Two electrons in an oblate quantum dot

Two electrons in a trap with frequencies 1, 1 and 2 have the relative Hamiltonian H = p² + ¼[x² + y² + 4z²] + λ/r on ℝ³, in oscillator units, with λ = 2. E₁ ≤ E₂ ≤ … are its singlet levels that are even in z, with angular momentum 0 about that axis.

Bounds, including ρ, are rounded outwards (lower ones down, upper ones up). Gaps come from the printed numbers.

At λ = 0, the levels 2(i + ½) + (j + 1), with i even and j = 0, 2, …, begin with 2 at (0, 0), 4 at (0, 2), 6 at (0, 4), 6 at (2, 0) and 8 at (0, 6). The tangent 2/r ≥ 3/1.9 − r²/1.9³ takes 0.583175 off each squared trap frequency, leaving modes 1.84847 and 0.64562. So E₁ ≥ 3.148 from 1.57895 + 0.5 × 1.84847 + 1 × 0.64562 and E₂ ≥ 4.440 from 1.57895 + 0.5 × 1.84847 + 3 × 0.64562.

Trial functions are rᵏ Y(l, m = 0) exp(−0.35r²), with θ the angle from the z axis and |l| ≤ k ≤ D. H sends rᵏ to [l(l + 1) − k(k + 1)]rᵏ⁻² + λrᵏ⁻¹ + (1.4k + 2.1)rᵏ + (−0.24 + 0.75 cos²θ)rᵏ⁺², and between l = 0, 2 and 4, cos²θ has diagonal 1/3, 11/21, 39/77 and couplings √(4/45) and √(16/245).

Levels rise with λ, and if Eₙ₊₁ ≥ ρ, a state with mean η < ρ and variance σ² proves Eₙ ≥ η − σ²/(ρ − η). So start from E₅ ≥ 8, and raise λ while the Ritz value of E₄ (D = 28) stays under that.
λ | Ritz values just below η | η − σ²/(ρ − η) | from here on
2 | 3.50, 5.21, 6.94 | 7.2361 − (9.6×10⁻¹⁴)/(8 − 7.2361) | E₄ ≥ 7.236

At λ = 2, take ρ = 7.236. On the lowest three Ritz vectors, each negative eigenvalue μ of H − ρ against (H − ρ)² gives one of Lehmann's lower bounds ρ + 1/μ, from E₃ down. E₁'s gap is relative to its Coulomb shift 1.50.
D | functions | E₃ | E₂ | E₁ | σ² for E₁ | gap | time
4 | 9 | [5.16, 7.14] | [3.49, 5.29] | [1.26, 3.50] | 0.019 | 149% | 9 ms
6 | 16 | [5.70, 7.00] | [5.132, 5.215] | [3.49620, 3.49666] | 0.0014 | 0.031% | 10 ms
8 | 25 | [6.70, 6.95] | [5.2048, 5.2080] | [3.496507, 3.496530] | 7.9×10⁻⁵ | 0.0015% | 20 ms
12 | 49 | [6.9330, 6.9354] | [5.207413, 5.207427] | [3.496523154, 3.496523207] | 2.0×10⁻⁷ | 3.5×10⁻⁶% | 30 ms
For E₁ alone, ρ = 4.440 would have served too. E₁'s trial state has weights 0.8987, 0.0960, 0.0051, 0.0002 in l = 0, 2, 4, 6, and under 0.0001 in each other l.